An interlayer exciton in a magnetic field

The carriers' planes are d = 0.5 apart, so v = 1/√(r² + 0.25). In excitonic units the relative motion in the continuum plane has H = −½∇² + V, with V = −v + 0.0003125r² for equal masses and zero pseudomomentum in a field B = 0.05. Enclose E, the second level with angular momentum m = 0.

Bounds are rounded outwards (lower ones down, upper ones up), and coefficients so as to lower each tangent and raise the parabola. Gaps and percentages come from the printed numbers.

Near 0, v ≈ 2 − 4r², and far out v ≈ 1/r − 0.125/r³. Since V ≥ −1/r, the Coulomb level with one node, n = 3/2, gives E ≥ −1²/(2·1.5²) = −2/9. V is convex in 1/r, so it lies above its tangent at r = 2.3, −0.0143 − 0.9407/r. Hence E ≥ −0.0143 − 0.9407²/(2·1.5²) ≥ −0.211. V is concave in r², so it lies below the parabola −0.2019 + 0.001538r² that touches at r = 7.4. Its frequency is ω = √0.003076, so E ≤ −0.2019 + 3ω ≤ −0.0355.

Some values, each from the unrounded v:
r | r·v | V | tangent | parabola
0.1 | 0.196 | −1.96 | −9.42 | −0.202
0.5 | 0.707 | −1.41 | −1.90 | −0.202
1 | 0.894 | −0.894 | −0.955 | −0.200
2 | 0.970 | −0.484 | −0.485 | −0.196
4 | 0.992 | −0.243 | −0.249 | −0.177
5 | 0.995 | −0.191 | −0.202 | −0.163
7 | 0.997 | −0.127 | −0.149 | −0.127
10 | 0.999 | −0.0686 | −0.108 | −0.0481
20 | 1.00 | 0.0750 | −0.0613 | 0.413

Temple's E ≥ ⟨H⟩ − variance/(ρ − ⟨H⟩) needs a floor ρ under all but two levels of m = 0. The tangent at r = 5.8, with n = 5/2, gives 0.0302 − 1.111²/(2·2.5²) ≥ −0.0686. That is used as ρ.

Lehmann's and Ritz's bounds from (1 + αr)exp(−αr), with a geometric sequence of α chosen afresh in each row. The moments (uncertified) are Ritz's, and the variance is that of the mixture with the highest Temple bound. Gaps are relative to the last ⟨v⟩.
functions | first α | ratio | ⟨r⟩ | ⟨v⟩ | variance | lower | upper | gap/⟨v⟩ | seconds, given the α
2 | 0.46 | 2 | 5.28 | 0.254 | 3.4e-4 | −0.1406 | −0.1354 | 0.019 | 0.02
3 | 0.54 | 1.5 | 4.96 | 0.271 | 1.9e-4 | −0.1392 | −0.1363 | 0.011 | 0.03
4 | 0.6 | 1.2 | 4.97 | 0.271 | 1.7e-4 | −0.1390 | −0.1364 | 0.0096 | 0.03
6 | 0.4 | 1.5 | 4.94 | 0.272 | 2.4e-5 | −0.13672 | −0.13640 | 0.0012 | 0.04
9 | 0.7 | 1.2 | 4.95 | 0.271 | 2.0e-7 | −0.1364721 | −0.1364692 | 1.1e-5 | 0.06
13 | 0.6 | 1.2 | 4.95 | 0.271 | 1.5e-8 | −0.13646948 | −0.13646927 | 7.7e-7 | 0.08
18 | 0.4 | 1.2 | 4.95 | 0.271 | 1.2e-10 | −0.1364692993 | −0.1364692975 | 6.6e-9 | 0.09

So −0.1364692993 ≤ E ≤ −0.1364692975. Half of the variance comes from r < 1.1 with two functions, and from r < 16 with 18. Relative to ⟨v⟩, the earlier lower bounds fall short of the best upper one by 32% (Coulomb) and 28% (tangent).

Some low levels:
m, level | tangent | parabola | lower | upper
0, 1 | −0.935 | −0.42 | −0.65489 | −0.65488
1, 1 | −0.211 | −0.118 | −0.19626 | −0.19625
0, 2 | −0.211 | −0.0355 | −0.13647 | −0.13646
2, 1 | −0.0686 | −0.0355 | −0.06192 | −0.06190
1, 2 | −0.0686 | 0.0115 | −0.04924 | −0.04923
0, 3 | −0.0686 | 0.0486 | −0.02319 | −0.02317
So 2p lies at least 0.0597 below 2s.